A ladder of bounds on the lowest ¹A₁, ³B₂ and ¹B₂ levels of Li₃⁷⁺ (isosceles triangle with apex angle 120°, R = 0.8 bohr)

Two electrons move in the continuum around fixed nuclei: Li(1) and Li(3) are each a distance R from Li(2), at an angle of 120°, where R = 0.8. In atomic units Ĥ = h₁ + h₂ + 1/r₁₂, with h = −∇²/2 − 3/r_Li(1) − 3/r_Li(2) − 3/r_Li(3). Energies omit the nuclear repulsion, 2·9/0.8 + 9/1.3856 ≈ 28.995. The point group is C2v, with Li(1) at (0, 0.69, −0.13), Li(2) at (0, 0, 0.27) and Li(3) at (0, −0.69, −0.13). In each of the sectors ¹A₁ (totally symmetric), ³B₂ (transforming like y) and ¹B₂, the levels are E₀ ≤ E₁ ≤ …, with each multiplet counted once. Enclose E₀.

Bounds are rounded outwards (lower ones and ρ down, upper ones up). Percentage gaps come from the printed numbers.

The simplest bound unites the centres. With the hydrogen-like g_A = −∇²/2 − 9/r_A, h = (1/3)g_Li(1) + (1/3)g_Li(2) + (1/3)g_Li(3), so dropping the repulsion and filling each g's shells gives at least −81 for singlets (1s²) and −50.625 for triplets (1s 2s). The states of h below −1.96 are counted by the eigenvalues above 1 of its Birman–Schwinger kernel. Expanding that in 1950 Sturmians, with a bound on the rest, shows that eigenvalue number 30 is at most 0.982, so there are only 29: 12×a₁ + 7×b₂ + 7×b₁ + 3×a₂. Gaussian orbitals |i⟩ approximate those, and 5×a₁ + 3×b₂ + 3×b₁ + a₂ more allow for correlation. Bounds on their residuals prove h ≥ Σ eᵢ|i⟩⟨i| − 1.96(1 − P), where P projects on all 41. These are the main ones used below, with their radius about the centre of charge, their mean inverse distance from each kind of centre (which shows where they sit) and their e:

orbital | √⟨r²⟩ | ⟨1/r_Li(1)⟩ | ⟨1/r_Li(2)⟩ | e
1a₁ | 0.587 | 1.54 | 2.71 | −12.540
1b₂ | 0.823 | 2.07 | 1.30 | −9.935
2a₁ | 0.836 | 1.64 | 2.08 | −8.193
3a₁ | 1.1 | 1.12 | 1.20 | −5.869
2b₂ | 1.3 | 0.97 | 1.01 | −4.593
3b₂ | 1.7 | 0.82 | 0.72 | −4.085

¹A₁ has 17·18/2 (a₁⊗a₁) + 10·11/2 (b₂⊗b₂) + 10·11/2 (b₁⊗b₁) + 4·5/2 (a₂⊗a₂) = 273 configurations. ³B₂ has 17·10 (a₁⊗b₂) + 10·4 (b₁⊗a₂) = 210 configurations. ¹B₂ has 17·10 (a₁⊗b₂) + 10·4 (b₁⊗a₂) = 210 configurations. Without repulsion a configuration has its bare energy, the sum of its e. A state with an electron outside P is only known to lie above −12.540 − 1.96 = −14.500, a ceiling on every bound from these orbitals. Bazley's projection restores part of the repulsion: by Cauchy–Schwarz, 1/r₁₂ is at least the operator that is (Q r₁₂ Q)⁻¹ on a set Q of configurations and 0 elsewhere, so that replacement lowers every level.

Alone in Q, a configuration is lifted by 1/⟨r₁₂⟩, which is less than its true ⟨1/r₁₂⟩, while the others stay at their bare energies. The lowest few are:

sector | configuration | bare | ⟨r₁₂⟩ | bare + 1/⟨r₁₂⟩ | ⟨1/r₁₂⟩
¹A₁ | (1a₁)² | −12.540 − 12.540 = −25.080 | 0.7436 | −23.74 | 1.79
¹A₁ | 1a₁ 2a₁ | −12.540 − 8.193 = −20.733 | 0.8438 | −19.55 | 1.77
¹A₁ | (1b₂)² | −9.935 − 9.935 = −19.870 | 1.028 | −18.90 | 1.48
¹A₁ | 1a₁ 3a₁ | −12.540 − 5.869 = −18.409 | 1.083 | −17.49 | 1.25
³B₂ | 1a₁ 1b₂ | −12.540 − 9.935 = −22.475 | 1.113 | −21.58 | 1.02
³B₂ | 1b₂ 2a₁ | −9.935 − 8.193 = −18.128 | 1.267 | −17.34 | 0.932
³B₂ | 1a₁ 2b₂ | −12.540 − 4.593 = −17.133 | 1.301 | −16.36 | 0.907
³B₂ | 1a₁ 3b₂ | −12.540 − 4.085 = −16.625 | 1.732 | −16.05 | 0.685
¹B₂ | 1a₁ 1b₂ | −12.540 − 9.935 = −22.475 | 0.7633 | −21.16 | 1.71
¹B₂ | 1b₂ 2a₁ | −9.935 − 8.193 = −18.128 | 0.8589 | −16.96 | 1.65
¹B₂ | 1a₁ 2b₂ | −12.540 − 4.593 = −17.133 | 1.280 | −16.35 | 1.01
¹B₂ | 1a₁ 3b₂ | −12.540 − 4.085 = −16.625 | 1.721 | −16.04 | 0.766

With Q made of all configurations of the lowest orbitals (26 s in all), each sector's first two levels are bounded as follows:

orbitals | size of Q in ¹A₁ | E₀ ≥ | E₁ ≥ | size of Q in ³B₂ | E₀ ≥ | E₁ ≥ | size of Q in ¹B₂ | E₀ ≥ | E₁ ≥
1 | 1 | −23.736 | −20.733 | 0 | −22.475 | −18.128 | 0 | −22.475 | −18.128
2 | 2 | −23.691 | −20.733 | 1 | −21.577 | −18.128 | 1 | −21.165 | −18.128
3 | 4 | −23.637 | −19.493 | 2 | −21.554 | −17.308 | 2 | −21.130 | −17.133
4 | 5 | −23.630 | −19.493 | 2 | −21.554 | −17.308 | 2 | −21.130 | −17.133
6 | 12 | −23.598 | −19.487 | 4 | −21.535 | −17.306 | 4 | −21.112 | −17.133
9 | 18 | −23.592 | −19.479 | 13 | −21.521 | −17.282 | 13 | −21.070 | −16.877
13 | 34 | −23.583 | −19.442 | 21 | −21.520 | −17.274 | 21 | −21.068 | −16.862
29 | 140 | −23.569 | −19.423 | 105 | −21.512 | −17.263 | 105 | −21.049 | −16.840
35 | 207 | −23.529 | −19.399 | 159 | −21.497 | −17.242 | 159 | −21.006 | −16.779
41 | 273 | −23.490 | −19.319 | 210 | −21.483 | −17.220 | 210 | −20.948 | −16.742

For a normalized ψ of K symmetrized correlated Gaussians, λ = ⟨Ĥ⟩ is an upper bound and r = (Ĥ − λ)ψ is the residual. If λ < ρ ≤ E₁, then (Ĥ − E₀)(Ĥ − ρ) ≥ 0, which gives Temple's E₀ ≥ λ − ‖r‖²/(ρ − λ). Even with half its kinetic energy, h is certified to stay above −17.5. So with T the electrons' kinetic energy and any s > 0, Ĥ + c ≥ (T + s)/2 for c = 35 + s/2. Dividing the product by Ĥ + c discounts the residual's short wavelengths, and gives the weighted bound E₀ ≥ λ − μ(ρ + c)/(ρ − λ) for a certified μ ≥ 2⟨r|(T + s)⁻¹|r⟩. Both norms are rounded up far enough to cover the rounding of λ.

¹A₁ has ρ = −19.319, s = 5 and c = 37.5:

K | λ | ‖r‖² | μ | Temple's bound | weighted bound | seconds
4 | −23.207 | 41.2 | 0.371 | −33.9 | −24.942 | 0.3
8 | −23.340 | 31.4 | 0.141 | −31.15 | −23.978 | 0.6
16 | −23.386 | 16.6 | 0.0312 | −27.47 | −23.526 | 1.1
32 | −23.3975 | 9.16 | 0.00527 | −25.65 | −23.4210 | 2.3
64 | −23.39934 | 2.94 | 0.000570 | −24.120 | −23.40188 | 6.1
128 | −23.399526 | 1.27 | 5.59×10⁻⁵ | −23.711 | −23.399776 | 19
256 | −23.3995426 | 0.541 | 7.45×10⁻⁶ | −23.533 | −23.3995758 | 68

In the last row ρ − λ = 4.0805426, so the weighted bound subtracts 7.45×10⁻⁶·18.181/4.0805426 ≤ 0.0000332.

³B₂ has ρ = −17.22, s = 10 and c = 40:

K | λ | ‖r‖² | μ | Temple's bound | weighted bound | seconds
4 | −21.258 | 43.2 | 0.359 | −32.0 | −23.284 | 0.2
8 | −21.407 | 25.8 | 0.108 | −27.57 | −21.995 | 0.4
16 | −21.451 | 15.0 | 0.0205 | −25.00 | −21.562 | 0.9
32 | −21.4598 | 7.33 | 0.00311 | −23.19 | −21.4766 | 1.9
64 | −21.46098 | 2.80 | 0.000326 | −22.122 | −21.46274 | 5.2
128 | −21.461106 | 0.953 | 3.48×10⁻⁵ | −21.686 | −21.461293 | 16
256 | −21.4611168 | 0.488 | 5.34×10⁻⁶ | −21.577 | −21.4611455 | 63

In the last row ρ − λ = 4.2411168, so the weighted bound subtracts 5.34×10⁻⁶·22.78/4.2411168 ≤ 0.0000287.

¹B₂ has ρ = −16.742, s = 10 and c = 40:

K | λ | ‖r‖² | μ | Temple's bound | weighted bound | seconds
4 | −20.645 | 47.7 | 0.401 | −32.9 | −23.035 | 0.2
8 | −20.789 | 23.8 | 0.120 | −26.67 | −21.479 | 0.4
16 | −20.843 | 17.7 | 0.0289 | −25.16 | −21.007 | 0.9
32 | −20.8551 | 7.59 | 0.00511 | −22.71 | −20.8840 | 1.9
64 | −20.85701 | 3.44 | 0.000536 | −21.693 | −20.86004 | 5.6
128 | −20.857193 | 1.31 | 5.88×10⁻⁵ | −21.176 | −20.857526 | 18
256 | −20.8572120 | 0.459 | 7.99×10⁻⁶ | −20.969 | −20.8572572 | 68

In the last row ρ − λ = 4.1152120, so the weighted bound subtracts 7.99×10⁻⁶·23.258/4.1152120 ≤ 0.0000452.

Here are the lower bounds together. In brackets is each one's gap to the best upper bound, relative to the ionization energy (the ion's ground energy, from a separate trial function, less this level's upper bound: −12.534 + 23.399 = 10.865 for ¹A₁, −12.534 + 21.461 = 8.927 for ³B₂, −12.534 + 20.857 = 8.323 for ¹B₂).

method | ¹A₁ | ³B₂ | ¹B₂
united centres | −81 (530%) | −50.625 (327%) | −81 (723%)
bare | −25.080 (15%) | −22.475 (11%) | −22.475 (19%)
Bazley, one configuration | −23.736 (3.1%) | −21.577 (1.3%) | −21.165 (3.7%)
Bazley, 41 orbitals | −23.490 (0.83%) | −21.483 (0.25%) | −20.948 (1.1%)
Temple | −23.533 (1.2%) | −21.577 (1.3%) | −20.969 (1.3%)
weighted | −23.3995758 (0.00031%) | −21.4611455 (0.00032%) | −20.8572572 (0.00054%)
E₀ ∈ | [−23.3995758, −23.3995426] | [−21.4611455, −21.4611168] | [−20.8572572, −20.8572120]

³B₂ − ¹A₁ is in [1.9383971, 1.9384590], and the first row whose bound on ³B₂ proves that order is "bare". ¹B₂ − ¹A₁ is in [2.5422854, 2.5423638], and the first row whose bound on ¹B₂ proves that order is "bare". Adding at least 28.995 for the centres puts ¹A₁ above 5.595, at least 14.595 above separated ground-state Li²⁺ + Li²⁺ + Li³⁺ (−9/2 − 9/2 = −9). Adding at least 28.995 for the centres puts ³B₂ above 7.533, at least 16.533 above separated ground-state Li²⁺ + Li²⁺ + Li³⁺. The lowest triplet is ³B₂, as the same methods give ³A₁ ≥ −19.654, ³B₁ ≥ −17.868 and ³A₂ ≥ −16.100. The last trial functions have these means, which are not bounds (Σ runs over the electrons, and equivalent centres are averaged):

state | kinetic energy | r₁₂ | 1/r₁₂ | Σ1/r_Li(1) | Σ1/r_Li(2)
¹A₁ | 8.996 | 0.834 | 1.555 | 3.158 | 5.000
³B₂ | 10.908 | 1.16 | 0.980 | 3.627 | 3.862
¹B₂ | 10.844 | 0.842 | 1.508 | 3.468 | 4.135